Extended Bose–Hubbard model on the chain at filling 1/2

Each site of the infinite chain holds any number of bosons, n = b†b. A site has 2 neighbours.
H = −Σ_⟨ij⟩ K_ij + 6 Σ_⟨ij⟩ n_i n_j + Σ u_i, with K_ij = b_i†b_j + h.c. and u = 10n(n − 1).
Bound e, the lowest energy per site at mean density ⟨n⟩ = 1/2.

Bounds and percentage ranges are rounded outwards (lower ends down, upper ends up). Gaps and other percentages come from the printed numbers.

Anderson's bound writes H as a sum of overlapping cluster Hamiltonians h, each at least its lowest level. Single bonds need no chemical potential here. Each h conserves N = Σ n, so small N can be diagonalized (levels at or near the minimum are rounded down, to certified floors). For the tail of large N, h is bounded by a sum of one-site floors, since ±K_ij ≤ n_i + n_j, and n_i n_j ≥ 0.
A bond has h = −K₁₂ + 6n₁n₂ + ½(u₁ + u₂). On |1, 1⟩, |2, 0⟩ (symmetrized) it is [6, −2; −2, 10]. For N = 0…2 the lowest levels are 0, −1.00001, 5.1716. For whole n the floor is 5n² − 6n ≥ 9n − 10 on each end, so h ≥ 9N − 20, which is at least 7 from N = 3 on. So e ≥ −1.00001 ≥ −1.0001.

For the star of bonds around a site, let h be 0.58u − 2.76n at the centre, plus the mean of 0.42u − 2.76n − K + 6n n_centre over its 2 neighbours. For N = 0…4 the lowest levels are 0, −3.05798, −3.0551, −0.8235, 2.5825. For whole n the floor is 5.8n² − 9.56n ≥ 3n − 6.76 on the centre and 2.1n² − 3.98n ≥ 3n − 5.56 on each of 2 tips, so h ≥ 3N − 17.88, which is at least −2.88 from N = 5 on. The stars add up to H with u replaced by u − 5.52n, so e ≥ 2.76 − 3.05798 ≥ −0.2980.

Trial states bound e from above. The best Gutzwiller product of one-site states that was found has n = 1 on 1 of 2 sites, and n = 0 on 1 of 2 sites. On-site energy 0, neighbours' interaction 0 and hopping 0 give, allowing 0.0001 for rounding errors, e ≤ 0.0001. Products of clusters of 2 sites, holding 1/2 of the bonds, give −0.0833. Matrix-product states of bond dimension 2, 4, 8 and 12 give −0.1629, −0.1699, −0.1701 and −0.1701.

In the table, a cluster's bonds first have equal weights within a class, each with its share of its ends. Then each u, n, K_ij and n_i n_j gets its own weight. The chemical potential is optimized for every entry. Sectors up to the listed N are certified one by one, on symmetric states, which hold the lowest level by Perron–Frobenius. An asterisk means that the tail's floor is reached, so a higher N could do better. Gaps from the reweighted bounds to −0.1701 are relative to T = 0.347, the size of the hopping energy in the matrix-product state.
clusters | sites | N ≤ | states in the largest sector | e ≥ (equal) | e ≥ (reweighted) | gap | seconds
bonds | 2 | 24 | 13 | −1.0001 | −1.0001 | 239% | 0.09
stars | 3 | 5 | 12 | −0.2971 | −0.2966 | 36% | 0.09
4 consecutive sites | 4 | 6 | 44 | −0.3837 | −0.2942 | 36% | 0.1
5 consecutive sites | 5 | 8 | 255 | −0.2468 | −0.2103 | 12% | 0.4
6 consecutive sites | 6 | 9 | 1001 | −0.2772 | −0.2101* | 12% | 0.6
7 consecutive sites | 7 | 10 | 4032 | −0.2241 | −0.1867* | 4.8% | 1
8 consecutive sites | 8 | 14 | 58200 | −0.2371 | −0.1863 | 4.7% | 24
9 consecutive sites | 9 | 13 | 101850 | −0.2114 | −0.1780* | 2.3% | 33

For the 9 consecutive sites, leaving the weights of n, of u or of the bonds unoptimized gives −0.1922, −0.1797 or −0.2110. With all weights free, also making equivalent sites agree on every P(n) up to n = 4 gives −0.1778. Thus −0.1778 ≤ e ≤ −0.1701, and the Gutzwiller bound is too high by 49% to 52% of T.

With the hopping scaled by s, using reweighted 7 consecutive sites (the Gutzwiller bound stays at 0.0001):
s | e ≥
1/4 | −0.0106
1/2 | −0.0433
3/4 | −0.1012
5/4 | −0.2988
3/2 | −0.4346
2 | −0.7568
As e is concave in s, the true hopping energy at s = 1 is at least (−0.2988 + 0.1701)/0.25 = −0.5148 and at most (−0.1701 + 0.1012)/0.25 = −0.2756.